Three bosons in a quartic double well, in one dimension

Three bosons (ħ = m = 1) move in the continuum on the whole line, in the potential v(x) = 0.1x⁴ − 0.4x². They have the softened dipolar repulsion w(r) = 2/(r² + 1)^(3/2). E is the lowest level, and E′ the second level.

Bounds, including those on v, orbital energies and Onsager's cost, are rounded outwards (lower ones down, upper ones up). Tabulated gaps and the percentage recovered come from the printed numbers.

Cutting the line at ±5 with Neumann conditions can only lower E, and v ≥ 52.500 outside. With one, two or three particles out there, their repulsion dropped and the rest bounded as below, the energy is at least 0.477 + 52.500 = 52.977, −0.024 + 2 × 52.500 = 104.976 or 3 × 52.500 = 157.500. So a lower bound for |x| < 5 holds on the whole line, up to 52.977.

Inside the cuts, orbitals 1 to 5 have energies of at least −0.024, 0.376, 1.256, 2.260, 3.417. Dropping w gives E ≥ −3 × 0.024 = −0.072.

Onsager: w is positive definite, so the three particles with countercharges 0.9, 0.9 and 0.9 at −1.5, 0 and 1.5 have energy ≥ 0, self-terms included. In place of their repulsion, v gains 0.9w(|x + 1.5|) + 0.9w(|x|) + 0.9w(|x − 1.5|), at a cost of ½(3 + 0.9² + 0.9² + 0.9²)w(0) + 1.62w(1.5) + 0.81w(3) ≤ 6.035. The new levels inside the cuts give E ≥ 3 × 1.994 − 6.035 = −0.053, recovering 1% of w's effect (about 1.77).

A preliminary trial state gives E ≤ 1.71. Bazley's inequality w ≥ P[P(w + c)⁻¹P]⁻¹P − c holds for any projection P and shift c > 0. If P keeps the orbital products with energy under the cutoff 1.71 + 3c, all others stay at or above 1.71, and a finite matrix gives the bound. Projected singly, the pairs in the orbitals (1,1,1), even or odd under exchange, would trade means for harmonic means:
pair | number | ⟨w⟩ | 1/⟨1/(w + 0.5)⟩ − 0.5
(1,1) even | 3 | 0.826 | 0.532
First order is about −0.072 + 3 × 0.826 ≈ 2.406. The cutoff 3.21 keeps twelve states and gives 1.647. The best trial state's main configurations in the first eight orbitals have these uncertified weights.
orbitals | energy | in that matrix's lowest state | in the best trial state
(1,1,1) | −3 × 0.024 = −0.072 | 0.6828 | 0.6649
(1,2,2) | −0.024 + 2 × 0.376 = 0.728 | 0.1877 | 0.1895
(1,1,3) | −2 × 0.024 + 1.256 = 1.208 | 0.1236 | 0.1202
(2,3,4) | 0.376 + 1.256 + 2.260 = 3.892 | left out | 0.0040
(2,2,3) | 2 × 0.376 + 1.256 = 2.008 | 0.0022 | 0.0039
(3,3,3) | 3 × 1.256 = 3.768 | left out | 0.0035
(2,2,5) | 2 × 0.376 + 3.417 = 4.169 | left out | 0.0031
all others | – | 0.0037 | 0.0109

Rayleigh–Ritz with walls at ±5 gives upper bounds, and gaps are relative to w's effect, 1.77.
c | cutoff | Neumann states | lower | upper | gap | time
0.5 | 3.21 | 12 | 1.64 | 1.77 | 7.3% | 30 ms
1.5 | 6.21 | 32 | 1.694 | 1.705 | 0.62% | 30 ms
3 | 10.71 | 77 | 1.7002 | 1.7014 | 0.068% | 30 ms
7 | 22.71 | 301 | 1.701016 | 1.701045 | 0.0016% | 60 ms
15 | 46.71 | 1231 | 1.7010322 | 1.7010373 | 0.00029% | 0.74 s
So 1.7010322 ≤ E ≤ 1.7010373. Even without w, the enclosures of the orbital energies would leave a gap of 4.3×10⁻⁶. The trial state has ⟨Σw⟩ ≈ 1.38 and largest natural occupations 2.521, 0.404, 0.067, 0.007.

The same method encloses the other states.
state | bound without w (inside the cuts) | main orbitals and weight | lower | upper | minus E
second level | 0.328 | (2,2,2), 49% | 2.4125694 | 2.4125748 | [0.7115321, 0.7115426]
third level | 0.728 | (1,2,2), 29% | 3.1628982 | 3.1629035 | [1.4618609, 1.4618713]

Other repulsions give:
w | E | E′ − E
0.2/(r² + 1)^(3/2) | [0.16649, 0.16650] | [0.45640, 0.45643]
0.5/(r² + 1)^(3/2) | [0.48411, 0.48412] | [0.53271, 0.53274]
1/(r² + 1)^(3/2) | [0.94181, 0.94182] | [0.61935, 0.61938]
3/(r² + 1)^(3/2) | [2.33723, 2.33724] | [0.79239, 0.79242]